The lowest ²F° level of Fe²³⁺, by projecting the repulsion

Fe²³⁺ has three electrons around a clamped point nucleus of charge Z = 26. In the continuum, H = Σᵢ(pᵢ²/2 − 26/rᵢ) + Σᵢ<ⱼ 1/rᵢⱼ hartree. The sector ²F° has spin 1/2, L = 3 and odd parity, with multiplets at E₁ ≤ E₂ ≤ …. Enclose E₁.

Bounds and ranges are rounded outwards (lower ends down, upper ends up), with the blocks' levels rounded down. The shares kept and each step's gap come from the printed numbers.

Without repulsion the orbitals lie at −338/n², and ²F° begins with 1s²4f at −697.125; 1s²5f at −689.52. So E₁ ≥ −697.125. As Z → ∞ the lowest level becomes 1s²4f. The hydrogenic Slater integrals of 1s²4f, in units of Z, are F⁰ = 5/8 for 1s²; F⁰ = 122069/1953125, G³ = 704/48828125 for 1s4f.

For a projector P on pair functions, Cauchy–Schwarz gives 1/r₁₂ ≥ P(P r₁₂ P)⁻¹P (Bazley). With a single function this replaces ⟨1/r₁₂⟩ by 1/⟨r₁₂⟩. At Z = 26 the three pairs of 1s²4f ²F° are:
pair | number | ⟨1/r₁₂⟩ | ⟨r₁₂⟩ | share kept
1s² ¹S | 1 | F⁰ = 16.25 | 0.08413 | 73%
1s4f ³F° | 3/2 | F⁰ − G³/7 = 1.625 | 0.6947 | 89%
1s4f ¹F° | 1/2 | F⁰ + G³/7 = 1.625 | 0.6947 | 89%
Summed over pairs, that keeps 14.8 of a repulsion of 19.5.

Let P cover all pairs from 1s, 4f, so that an electron outside this set feels no repulsion. Lower all omitted orbitals of each l to the first of them, written for instance ≥5f (Fox). This comparison Hamiltonian splits into blocks. The inner block, with all three in the set, has three states, starting at −682.361. The others have infinitely degenerate levels. Here are the lowest few, one for each symmetry of the core, which is named by its largest component:
1s² ¹S + ≥5f: −664.115 − 338/25 ≥ −677.635
1s + ≥2p, ≥3d: −338.000 − 338/4 − 338/9 ≥ −460.056
No such block undercuts −682.361, so E₁ ≥ −682.361.

Next we add hydrogenic shells or compact orbitals r^(l+j) exp(−52r), j = 0, 1, …, whose one-electron levels are also replaced by lower bounds. Compact (1,1) means one s and one p in all. At each step E₁ lies above the lesser of the two block columns, and below full CI in the same orbitals, all verified in interval arithmetic. Gaps are relative to 19.230, the best CI energy's rise above −697.125, and times leave out the integrals and the other moves.
step | added | states | inner block's lowest level | lowest other block | CI | gap | seconds | other moves tried, and their gaps
1 | 1s, 4f | 3 | −682.361 | ¹S + ≥5f at −677.635 | −677.625 | 25% | 0.05 | –
2 | compact (1,1) | 12 | −679.307 | ¹S + ≥5f at −674.581 | −677.691 | 8.4% | 0.02 | 5f: 24%
3 | compact (2,2,1) | 60 | −678.720 | ¹S + ≥5f at −673.993 | −677.758 | 5.0% | 0.04 | 5f: 7.4%
4 | 5f | 126 | −678.611 | ¹S + ≥6f at −669.862 | −677.851 | 4.0% | 0.09 | compact (3,3,2,1): 4.0%
5 | compact (3,3,2,1) | 472 | −678.441 | ¹S + ≥6f at −669.693 | −677.869 | 3.0% | 0.2 | 6f: 3.7%
6 | compact (5,4,3,2) | 1272 | −678.352 | ¹S + ≥6f at −669.607 | −677.873 | 2.5% | 0.3 | 6f: 2.7%
7 | compact (7,6,5,4,3) | 6968 | −678.242 | ¹S + ≥6f at −669.511 | −677.875 | 1.9% | 0.8 | 6f: 2.3%
8 | 6f | 8136 | −678.212 | ¹S + ≥7f at −667.020 | −677.888 | 1.7% | 0.8 | –
9 | 7f | 9438 | −678.198 | ¹S + ≥8f at −665.404 | −677.893 | 1.6% | 0.9 | –
10 | 8f | 10888 | −678.191 | ¹S + ≥9f at −664.295 | −677.895 | 1.5% | 1.1 | –
Thus −678.191 ≤ E₁ ≤ −677.895, from step 10.

These diagnostics are uncertified, and use unrounded values. The last CI state's repulsion of 19.0 comes mainly from the pair symmetries below. The fourth column is the share that the projection misses in each step's own CI state. The last is how far the lowest inner level, whichever state that then is, falls if this symmetry's repulsion is dropped.
symmetry | pairs | repulsion | missed at steps 1–10 | fall
¹S | 1.00 | 15.9 | 27%, 6.6%, 3.4%, 3.4%, 2.5%, 1.9%, 1.3%, 1.3%, 1.3%, 1.3% | 15.9
³F° | 1.50 | 2.26 | 11%, 11%, 11%, 5.3%, 5.2%, 5.0%, 4.1%, 3.0%, 2.5%, 2.2% | 2.27
¹F° | 0.50 | 0.754 | 11%, 11%, 11%, 5.3%, 5.2%, 5.0%, 4.1%, 3.0%, 2.5%, 2.2% | 0.747
In all 0.28 is missed, 76% of it in ¹S pairs, against a last gap of 0.296. Traces aside, the CI state (in brackets, the inner block's) has 2.000 (2.000) s and 1.000 (1.000) f electrons, and in unscreened orbitals it includes 98.5% (98.9%) 1s²4f and 1.3% (0.95%) 1s²5f.

The ²F° continuum starts at the lowest ¹S level of Fe²⁴⁺, which a separate calculation puts in [−659.91, −659.90]. So E₁ is bound by 17.98 to 18.30 hartree (489.2 to 498.0 eV). With the inner block's next level in place of its lowest, the lower bound on E₂ first clears −677.895 at step 1, with −677.635, and reaches −671.725 at step 10, which proves E₂ − E₁ ≥ 6.170.

Beyond first order, Δ = E₁ + (33/32)Z² − 0.75000Z lies in [−0.566, −0.270]. Projection and CI at other charges give:
Si¹¹⁺, Z = 14 (1s, 4f–7f + 25 compact): E₁ in [−192.042, −191.898], Δ in [−0.417, −0.273]
Ar¹⁵⁺, Z = 18 (1s, 4f–8f + 25 compact): E₁ in [−321.090, −320.897], Δ in [−0.465, −0.272]